Ground-state bootstrap of a ring of double wells

On the whole of ℝ⁴, with ħ = 1, H = ½(p_x² + p_y² + p_z² + p_w²) + V and
  V = −2(x² + y² + z² + w²) + (x⁴ + y⁴ + z⁴ + w⁴) + [(x − w)² + (x − y)²] + [(y − z)² + (z − w)²].
Bound the ground energy E₀ on both sides.

Bounds, including derived ones, are rounded outwards (lower ones down, upper ones up). Widths and growth factors come from the printed numbers, and keep two significant digits.

Expanded, V = x⁴ + y⁴ + z⁴ + w⁴ − 2xy − 2xw − 2yz − 2zw. The ground state is invariant under (x, y, z, w) → (−x, −y, −z, −w), (y, w) → (w, y), (x, z) → (z, x) and (x, y, z, w) → (y, x, w, z). The partial derivatives of V are
  V_x = 4x³ − 2y − 2w
  V_y = 4y³ − 2x − 2z
  V_z = 4z³ − 2y − 2w
  V_w = 4w³ − 2x − 2z
Stationarity, ⟨[H, O]⟩ = 0, gives
  O = xp_x: ⟨p_x²⟩ = 4⟨x⁴⟩ − 2⟨xy⟩ − 2⟨xw⟩
So E₀ = ⟨ε⟩, with ε = 3x⁴ + 3y⁴ + 3z⁴ + 3w⁴ − 4xy − 4xw − 4yz − 4zw.

Every state has ⟨O†O⟩ ≥ 0, and the ground state also has ⟨O†[H, O]⟩ ≥ 0, as O cannot lower its energy. For O = ∂_x + W, with a polynomial W, these are ⟨P⟩ ≥ 0 and ⟨N⟩ ≥ 0, where
  P = xV_x + W² − W_x, N = ½V_xx − 2WV_x + 0.5|∇W|², and likewise in the other variables.

From below:
  O = ∂_x + 1.7x − 0.7y − 0.3z − 0.7w: P₁ = 4x⁴ + 2.89x² − 4.38xy − 1.02xz − 4.38xw + 0.49y² + 0.42yz + 0.98yw + 0.09z² + 0.42zw + 0.49w² − 1.7
  O = ∂_y − 0.7x + 1.7y − 0.7z − 0.3w: P₂ = 4y⁴ + 0.49x² − 4.38xy + 0.98xz + 0.42xw + 2.89y² − 4.38yz − 1.02yw + 0.49z² + 0.42zw + 0.09w² − 1.7
  O = ∂_z − 0.3x − 0.7y + 1.7z − 0.7w: P₃ = 4z⁴ + 0.09x² + 0.42xy − 1.02xz + 0.42xw + 0.49y² − 4.38yz + 0.98yw + 2.89z² − 4.38zw + 0.49w² − 1.7
  O = ∂_w − 0.7x − 0.3y − 0.7z + 1.7w: P₄ = 4w⁴ + 0.49x² + 0.42xy + 0.98xz − 4.38xw + 0.09y² + 0.42yz − 1.02yw + 0.49z² − 4.38zw + 2.89w² − 1.7
  ε − 0.5P₁ − 0.5P₂ − 0.5P₃ − 0.5P₄ = x⁴ + y⁴ + z⁴ + w⁴ − 1.98x² − 0.04xy + 0.04xz − 0.04xw − 1.98y² − 0.04yz + 0.04yw − 1.98z² − 0.04zw − 1.98w² + 3.4
This is −0.7 plus a sum of squares, whose exact Gram matrix has size 11.
Hence E₀ ≥ −0.7.

From above:
  O = ∂_x + 2.5x − 0.2y − 0.2z − 0.2w: N₅ = −20x⁴ + 1.6x³y + 1.6x³z + 1.6x³w + 6x² + 10xy + 10xw − 0.8y² − 0.8yz − 1.6yw − 0.8zw − 0.8w² + 3.185
  O = ∂_y − 0.2x + 2.5y − 0.2z − 0.2w: N₆ = 1.6xy³ − 20y⁴ + 1.6y³z + 1.6y³w − 0.8x² + 10xy − 1.6xz − 0.8xw + 6y² + 10yz − 0.8z² − 0.8zw + 3.185
  O = ∂_z − 0.2x − 0.2y + 2.5z − 0.2w: N₇ = 1.6xz³ + 1.6yz³ − 20z⁴ + 1.6z³w − 0.8xy − 0.8xw − 0.8y² + 10yz − 1.6yw + 6z² + 10zw − 0.8w² + 3.185
  O = ∂_w − 0.2x − 0.2y − 0.2z + 2.5w: N₈ = 1.6xw³ + 1.6yw³ + 1.6zw³ − 20w⁴ − 0.8x² − 0.8xy − 1.6xz + 10xw − 0.8yz − 0.8z² + 10zw + 6w² + 3.185
  −ε − 0.204N₅ − 0.204N₆ − 0.204N₇ − 0.204N₈ = 1.08x⁴ − 0.3264x³y − 0.3264x³z − 0.3264x³w − 0.3264xy³ − 0.3264xz³ − 0.3264xw³ + 1.08y⁴ − 0.3264y³z − 0.3264y³w − 0.3264yz³ − 0.3264yw³ + 1.08z⁴ − 0.3264z³w − 0.3264zw³ + 1.08w⁴ − 0.8976x² + 0.2464xy + 0.6528xz + 0.2464xw − 0.8976y² + 0.2464yz + 0.6528yw − 0.8976z² + 0.2464zw − 0.8976w² − 2.59896
This is −3.7 plus a sum of squares, whose exact Gram matrix has size 11.
Hence E₀ ≤ 3.7.

Give weight 1 to x, y, z and w and weight 2 to each momentum. Both conditions, for all O up to a total weight, and stationarity, for products of two such O, form a semidefinite program in the moments. Its least and greatest ⟨H⟩ bound E₀, and its duals are checked exactly. The width between the bounds is relative to the zero-point energy, E₀ − min V ≈ 5.93.

constraints | free moments | lower | upper | width | seconds
⟨V⟩ with position moments only | 11 | −4.0001 | none | — | 0.03
weight 2, without ⟨O†[H, O]⟩ ≥ 0 | 11 | −0.55 | none | — | 0.05
weight 2 (19 operators) | 11 | −0.55 | 3.51 | 0.68 | 0.1
weight 3 (55 operators) | 32 | 1.846 | 2.39 | 0.092 | 0.5
weight 4 (140 operators) | 77 | 1.9266 | 2.04 | 0.019 | 1
weight 5 (316 operators) | 174 | 1.931255 | 1.943 | 0.0020 | 21

Trial states give E₀ ≤ 2.20 (Hartree product) and E₀ ≤ 1.931328 (26 oscillator states a variable). The bootstrap's upper bound passes the first at weight 4.

With constraints left out at weight 4, each bound's distance from the opposite end of the best interval, [1.931255, 1.931328], grows by the factor in brackets:

restriction | lower | upper
momenta appear in no product | 1.76 (×36) | 3.20 (×12)
no O above weight 2 mixes variables | 1.878 (×11) | 2.17 (×2.2)
⟨O†O⟩ only without momenta | 1.43 (×110) | 2.34 (×3.8)
⟨O†[H, O]⟩ ≥ 0 only to weight 3, stationarity kept | 1.846 (×18) | 2.39 (×4.2)
⟨O†O⟩ only to weight 3 | 1.887 (×9.4) | 2.15 (×2.0)

The same constraints bound other means. The further columns are uncertified.

mean of | certified at weight 4 | a loose optimum at weight 2, without ⟨O†[H, O]⟩ ≥ 0 | Hartree product state
x² | [0.50, 0.62] | 1.006 | 0.65
xy | [0.30, 0.44] | 0.79 | 0.45
yw | [0.27, 0.42] | 0.76 | 0.45
x⁴ | [0.57, 0.76] | 1.011 | 0.78
p_x² | [1.06, 1.26] | 0.87 | 1.33

The loose optimum has ⟨x⁴⟩/⟨x²⟩² = 1.00, as if |x| took a single value, while the true ratio is in [1.4, 3.1]. The covariance of x and y is in [0.30, 0.44], so they are correlated. O = x + y + z + w − 0.05x³ − 0.06x²y − 0.05x²z − 0.06x²w − 0.06xy² − 0.11xyz − 0.11xyw − 0.05xz² − 0.11xzw − 0.06xw² − 0.05y³ − 0.06y²z − 0.05y²w − 0.06yz² − 0.11yzw − 0.05yw² − 0.05z³ − 0.06z²w − 0.06zw² − 0.05w³ has zero mean, ⟨O[H, O]⟩ ≤ 1.05 and ⟨O²⟩ ≥ 3.3028, so E₁ − E₀ ≤ 0.318 (diagonalization gives 0.234).